Deep tunnelling of CD₃ in chloro(methyl)germane

The CD₃ group of chloro(methyl)germane (SMILES [CH3][GeH2][Cl]) turns about its C–Ge bond. In cm⁻¹, on 2π-periodic functions,

H = −2.81 d²/dφ² + V, V = 422(1 − cos 3φ)/2 + (1 − cos 6φ)/2.

V was fitted to MP2/def2-TZVPP energies along a relaxed scan, and F = 2.81 comes from the reduced moment of inertia; the rounded numbers define H.

The ground state, of energy E₀, has period 2π/3. The lowest level whose state gains a phase exp(2πi/3) over that angle lies higher by δ. Bound δ without subtracting two energies. All claims are about this model, not about experiment.

Bounds on E₀, δ and the integrals M and R are rounded outwards (lower ones down, upper ones up), but the tabulated q± and ψ± to the nearest. Ratios, percentages and bounds on δ come from the printed numbers.

Put θ = 3φ, let ψ be the ground state, and write M = ∫ψ² dθ and R = ∫ψ⁻² dθ over one period. Write the other state as fψ, with f(θ + 2π) = exp(2πi/3)f(θ). Then δ = min 25.29∫ψ²|f′|²/∫ψ²|f|². Over any period f changes by √3|f|, so by Cauchy–Schwarz 3|f|² ≤ R∫ψ²|f′|², and δ ≥ 75.87/(MR). Since 4·1 < 422, V rises all the way from θ = 0 to π, and ψ falls. Now try f = 1 + (exp(2πi/3) − 1)t, with t(θ) = R⁻¹∫₀^θ ψ⁻². It has |f|² = 1 − 3t(1 − t), and ψ²t ≤ θ/R up to π, so ∫ψ²|f|² ≥ M − 3π²/R and δ ≤ 75.87/(MR − 3π²).

A rough E₀ is enough. With c = cos θ, exp(1.92c) has local energy 118.7709 − 162.4432c + 92.22906c² ≥ 47.2, which is Barta's lower bound. The state cos^8(θ/2) has ⟨c⟩ = 8/9 and energy 25.29·8²/60 + 422/18 + 17/(9·10) ≈ 26.98 + 23.44 + 0.19. So 47.2 ≤ E₀ ≤ 50.7.

Start at the barrier top with ψ = 1, ψ′ = 0, and follow ψ″ = qψ, q = (V − E₀)/25.29, into the well. By Sturm's comparison a larger q makes ψ larger. On 6 steps of 30°, use q₊ = (max V − 47.2)/25.29 or q₋ = (min V − 50.7)/25.29, with values of ψ± at each step's end:

θ | V | q₋ | q₊ | ψ₋ | ψ₊
180° to 150° | 422.0 to 394.0 | 13.57 | 14.82 | 3.51 | 3.82
150° to 120° | 394.0 to 317.3 | 10.54 | 13.71 | 20.1 | 26.6
120° to 90° | 317.3 to 212.0 | 6.378 | 10.68 | 85.3 | 157
90° to 60° | 212.0 to 106.3 | 2.197 | 6.516 | 239 | 675
60° to 30° | 106.3 to 28.5 | −0.8771 | 2.335 | 411 | 1920
30° to 0° | 28.5 to 0.0 | −2.005 | −0.7387 | held | 3380

The first entries are cosh(3.684π/6) and cosh(3.850π/6). ψ₋ is held constant from the step on which it would turn down, since the true ψ keeps rising. Integrating exactly, M ≤ 2∫ψ₊² ≤ 9720000 and R ≤ 2∫ψ₋⁻² ≤ 0.545, which already proves δ ≥ 1.43×10⁻⁵ cm⁻¹. The table refines the steps, and its starred rows use 50.221 ≤ E₀ ≤ 50.223, from 11 plane waves and a Schur complement.

steps | M | R | δ | upper/lower | time
6 | [324000, 9720000] | [0.519, 0.545] | [1.43×10⁻⁵, 0.000452] | 32 | 2 ms
20 | [1160000, 3520000] | [0.5209, 0.5270] | [4.08×10⁻⁵, 0.000126] | 3.1 | 2 ms
100 | [1730000, 2420000] | [0.5217, 0.5250] | [5.97×10⁻⁵, 8.41×10⁻⁵] | 1.41 | 7 ms
500 | [1860000, 2250000] | [0.5219, 0.5247] | [6.42×10⁻⁵, 7.82×10⁻⁵] | 1.22 | 40 ms
2500 | [1890000, 2210000] | [0.5220, 0.5246] | [6.54×10⁻⁵, 7.70×10⁻⁵] | 1.18 | 200 ms
2500* | [1935000, 1952000] | [0.524205, 0.524233] | [7.414×10⁻⁵, 7.480×10⁻⁵] | 1.0089 | 200 ms
20000* | [1942500, 1944600] | [0.5242167, 0.5242214] | [7.4426×10⁻⁵, 7.4510×10⁻⁵] | 1.0011 | 1.3 s

At 2500 steps the rough E₀ accounts for 95% of ln(upper/lower). In the end E₀ is known to 0.002 cm⁻¹ and δ to 8.4×10⁻⁸, or 0.11% of itself; subtraction would need both levels to 10 digits (uncertified, it gives 7.4468×10⁻⁵). Half a tunnelling period of the CD₃ group in chloro(methyl)germane is about 2.2×10⁻⁷ s. Mathieu's deep-well formula 151.74·√(2/π)·s^(3/4)·exp(−4√s), with s = 422/25.29 ≈ 16.6864 and the term 1(1 − cos 6φ)/2 ignored, gives 8.01×10⁻⁵, or 1.08 times the lower bound.

Gaps and ratios use the printed bounds unless stated. Intermediate decimals and uncertified values are each rounded from full precision. The final bounds are the row with 20000 steps, and the worked staircase is the first row.